Bose–Bose mixture on the ABAB chain at filling 1/2 + 1/2

Each site of the infinite ABAB chain (sites of two types alternate) holds any number of bosons a and b, with n = n_a + n_b. An A site (1/2 of all) has 2 neighbours, and a B site has 2 neighbours.
H = −Σ_⟨ij⟩ K_ij + Σ u_i, with K_ij = a_i†a_j + ½b_i†b_j + h.c. and u = ¾n_a(n_a − 1) + ¾n_b(n_b − 1) + ¾n_a n_b, to which B sites add ½n.
Bound e, the lowest energy per site at mean density ⟨n_a⟩ = 1/2 and ⟨n_b⟩ = 1/2.

Bounds and percentage ranges are rounded outwards (lower ends down, upper ends up), and the tail's coefficients down. Gaps and other percentages come from the printed numbers.

Anderson's bound writes H as a sum of overlapping cluster Hamiltonians h, each at least its lowest level. A chemical potential handles the density: replacing u by v = u + n_a shifts e by 0.5. Each h conserves N = Σ n, so small N can be diagonalized (levels at or near the minimum are rounded down, to certified floors). For the tail of large N, h is bounded by a sum of one-site floors, since K_ij ≤ κ_i + κ_j with κ = n_a + ½n_b, and minimizing over the composition gives u ≥ (9/16)n² − ¾n before the shift on B. Of the coefficients of n_a and n_b, the lower is used for n.
A bond, from A to B, has h = −K₁₂ + ½v₁ + ½v₂. On |0, ab⟩, |b, a⟩, |a, b⟩, |ab, 0⟩ it is [11/8, −1/2, −1, 0; −1/2, 3/4, 0, −1; −1, 0, 3/4, −1/2; 0, −1, −1/2, 7/8]. For N = 0…4 the lowest levels, with their (N_a, N_b), are 0, −0.39 (0, 1), −0.5922 (1, 1), −0.474 (1, 2), −0.142 (2, 2). For whole n the floor is 0.28125n² − 0.875n ≥ 0.6n − 1.89375 on A and 0.28125n² − 0.625n ≥ 0.6n − 1.325 on B, so h ≥ 0.6N − 3.21875, which is at least −0.2188 from N = 5 on. So e ≥ −0.5 − 0.5922 ≥ −1.093.

For the star of bonds around an A site, let h be 0.07u + 0.04n_a − 0.01n_b at the centre, plus the mean of 0.03u + 0.06n_a + 0.02n_b − 0.1K over its 2 neighbours. For N = 0…8 the lowest levels, with their (N_a, N_b), are 0, −0.034 (0, 1), −0.052 (1, 1), −0.0545 (2, 1), −0.049 (2, 2), −0.035 (3, 2), −0.013 (3, 3), 0.018 (4, 3), 0.055 (4, 4). For whole n the floor is 0.039375n² − 0.1125n ≥ 0.04n − 0.1475 on the centre and 0.0084375n² − 0.02375n ≥ 0.04n − 0.12 on each of 2 tips, so h ≥ 0.04N − 0.3875, which is at least −0.0275 from N = 9 on.
For the star of bonds around a B site, let h be 0.97u + 0.84n_a − 0.04n_b at the centre, plus the mean of 0.93u + 0.86n_a − 0.01n_b − 1.9K over its 2 neighbours. For N = 0…7 the lowest levels, with their (N_a, N_b), are 0, −0.539 (1, 0), −0.888 (1, 1), −1.0276 (2, 1), −1.024 (2, 2), −0.768 (2, 3), −0.361 (3, 3), 0.309 (3, 4). For whole n the floor is 0.54562n² − 1.3025n ≥ 0.6n − 1.62252 on the centre and 0.26156n² − 0.86875n ≥ 0.6n − 2.05221 on each of 2 tips, so h ≥ 0.6N − 5.72694, which is at least −0.927 from N = 8 on.
The stars add up to H with u replaced by u + 0.9n_a − 0.02n_b, so e ≥ −0.44 + 1/2 × (−0.0545) + 1/2 × (−1.0276) ≥ −0.982.

Trial states bound e from above. The best Gutzwiller product of one-site states that was found has probabilities P(0), P(1), … ≈ 0.222, 0.484, 0.245, 0.045, 0.004, <0.001, … with |⟨a⟩| = 0.72 and |⟨b⟩| = 0.72 on A, and 0.348, 0.459, 0.166, 0.025, 0.002, <0.001, … with |⟨a⟩| = 0.67 and |⟨b⟩| = 0.62 on B. From its unrounded amplitudes, on-site energy 0.562 and hopping −1.402 give e ≤ −0.840. Products of clusters of 2 sites, holding 1/2 of the bonds, give −0.857. Matrix-product states of bond dimension 2, 4 and 8 give −0.883, −0.899 and −0.903.

In the table, a cluster's bonds first have equal weights within a class, each with its share of its ends. Then each u, n_a, n_b and bond gets its own weight. The chemical potential is optimized for every entry. Sectors up to the listed N are certified one by one, on symmetric states, which hold the lowest level by Perron–Frobenius. Gaps from the reweighted bounds to −0.903 are relative to T = 1.41, the size of the hopping energy in the matrix-product state.
clusters | sites | N ≤ | states in the largest sector | e ≥ (equal) | e ≥ (reweighted) | gap | seconds
bonds | 2 | 18 | 100 | −1.093 | −1.093 | 13% | 1
stars | 3, 3 | 8 | 117 | −0.987 | −0.980 | 5.5% | 0.7
4 consecutive sites | 4 | 10 | 3136 | −0.968 | −0.961 | 4.1% | 3

Once averaged over the lattice's symmetries, a state has the same ⟨n⟩, ⟨u⟩ and ⟨K⟩ throughout each class, and reweighting exploits that. The optimum of the equally weighted 4 consecutive sites has these uncertified averages:
part | averages | its best share of the class's u or K
α: 1 B site of degree 1 | ⟨n⟩ = 0.85, ⟨u⟩ = 0.59 | 0.09
β: 1 A site of degree 2 | ⟨n⟩ = 1.13, ⟨u⟩ = 0.33 | 0.79
γ: 1 B site of degree 2 | ⟨n⟩ = 0.87, ⟨u⟩ = 0.63 | 0.91
δ: 1 A site of degree 1 | ⟨n⟩ = 1.15, ⟨u⟩ = 0.30 | 0.21
1 bond α–β | ⟨K⟩ = 1.45 | 0.20
1 bond β–γ | ⟨K⟩ = 1.41 | 0.50
1 bond γ–δ | ⟨K⟩ = 1.45 | 0.30
After reweighting, ⟨u⟩ = 0.63 on B sites, ⟨u⟩ = 0.33 on A sites and ⟨K⟩ = 1.44 on bonds. Leaving the weights of n, of u or of the bonds unoptimized gives −0.963, −0.965 or −0.965. With all weights free, also making equivalent sites agree on every P(n) up to n = 4 adds nothing visible. At the reweighted optimum (−0.961) the 4-site cluster has N = 4. Thus −0.961 ≤ e ≤ −0.903, and the Gutzwiller bound is too high by 4.4% to 8.6% of T.

With the hopping scaled by s, using reweighted stars:
s | e ≥ | Gutzwiller e ≤
1/4 | 0.047 | 0.119
1/2 | −0.274 | −0.167
3/4 | −0.621 | −0.495
5/4 | −1.344 | −1.194
3/2 | −1.711 | −1.553
2 | −2.451 | −2.282
As e is concave in s, the true hopping energy at s = 1 is at least (−2.451 + 0.903)/1 = −1.548 and at most (−0.903 − 0.047)/0.75 < −1.266.